Bound states of a network with five attractive vertices and four leads

The wires are AB, AC, BD, BE, CI, DF, EJ, FG, FH, GJ, HI of length 1. Half-infinite leads start at D, E, G and H. A continuous ψ has the energy ∫ψ′² + Σαψ(vertex)², with α = −1 at E, F, G, I and J; α = 0 at B; α = 2 at A, C, D and H. Count the levels λ = −κ² below the continuum, and bound them.

Bounds on λ and κ are rounded outwards (lower ones down, upper ones up), and for the supersolution κ coth κℓ is rounded down and κ/sinh κℓ up. Percentages and factors come from the printed bounds, and are rounded up.

For given vertex values, named after the vertices, the least energy is approached with ψ linear on the wires and nearly constant on the leads:

4A² + 3B² + 4C² + 4D² + E² + 2F² + G² + 4H² + I² + J² − 2AB − 2AC − 2BD − 2BE − 2CI − 2DF − 2EJ − 2FG − 2FH − 2GJ − 2HI
= 4(A − B/4 − C/4)² + (15/4)(C − B/15 − 4I/15)² + 4(D − B/4 − F/4)² + (E − B − J)² + (G − F − J)² + 4(H − F/4 − I/4)² + (29/60)(I − 4B/29 − 15F/29)² + (171/116)(B − 11F/57 − 116J/171)² + (6/19)(F − 34J/9)² − (167/27)J².

With one negative square, there is exactly one negative level.

Cutting every wire at its midpoint lowers all levels, and forcing ψ = 0 at a vertex's neighbours raises the lowest. Either way, each attractive vertex is left at the centre of a star, whose κ solves one equation.

vertex | cut star | pinned star
E, G | κ[1 + 2 tanh(κ/2)] = 1, κ ≤ 0.624 | unbound: Σ1/ℓ = 2 ≥ 1
F | κ[3 tanh(κ/2)] = 1, κ ≤ 0.84 | unbound: Σ1/ℓ = 3 ≥ 1
I, J | κ[2 tanh(κ/2)] = 1, κ ≤ 1.044 | unbound: Σ1/ℓ = 2 ≥ 1

So λ₁ ≥ −1.09. No pinned star binds, though the network does.

For given vertex values, the least energy plus κ²∫ψ² is a quadratic form. Its matrix Q has the diagonal α + κ×(leads) + Σκ coth κℓ and the off-diagonals −κ/sinh κℓ. At κ = 0.62, (κ coth κℓ, κ/sinh κℓ) is (1.124, 0.939) for ℓ = 1. Rounded down and applied to (4, 13, 3, 7, 35, 21, 39, 6, 7, 56), Q gives

A: 4.248×4 − 0.939×(13 + 3) = 1.968
B: 3.372×13 − 0.939×(4 + 7 + 35) = 0.642
C: 4.248×3 − 0.939×(4 + 7) = 2.415
D: 4.868×7 − 0.939×(13 + 21) = 2.15
E: 1.868×35 − 0.939×(13 + 56) = 0.589
F: 2.372×21 − 0.939×(7 + 39 + 6) = 0.984
G: 1.868×39 − 0.939×(21 + 56) = 0.549
H: 4.868×6 − 0.939×(21 + 7) = 2.916
I: 1.248×7 − 0.939×(3 + 6) = 0.285
J: 1.248×56 − 0.939×(35 + 39) = 0.402

Such a positive vector with no negative row (a supersolution) makes Q positive semidefinite, so λ₁ ≥ −0.3844. In general Q has one negative pivot for each level below −κ². Take the pivots from A to J.

At κ = 0.606 they are 4.24, 3.15, 4.02, 4.56, 1.55, 2.16, 1.44, 4.32, 0.812, 0.0012, and at 0.605 the negative one is J's −0.0020, so −0.3673 ≤ λ₁ ≤ −0.3660.

Against that upper bound, κ² of the deepest cut star overstates the binding energy by at most a factor of 3.0, and the supersolution, with κ set just above the numerical ground state's, overstates it by at most 5.1%.

With R the inverse of the zero-energy form's matrix, changing one α by −1/Rᵥᵥ makes that form singular, and a level passes through zero.

vertex | α | Rᵥᵥ | the count becomes
A | 2 | 103/334 | 2 for α < −128/103 ≈ −1.24
B | 0 | 159/334 | 2 for α < −334/159 ≈ −2.10
C | 2 | 143/334 | 2 for α < −48/143 ≈ −0.336
D | 2 | 101/334 | 2 for α < −132/101 ≈ −1.31
E | −1 | 287/334 | 2 for α < −621/287 ≈ −2.16
F | −1 | 287/334 | 2 for α < −621/287 ≈ −2.16
G | −1 | 159/334 | 2 for α < −493/159 ≈ −3.10
H | 2 | 83/167 | 2 for α < −1/83 ≈ −0.0120
I | −1 | 759/334 | 2 for α < about −1.44
J | −1 | −27/167 | 0 for α ≥ 140/27 ≈ 5.19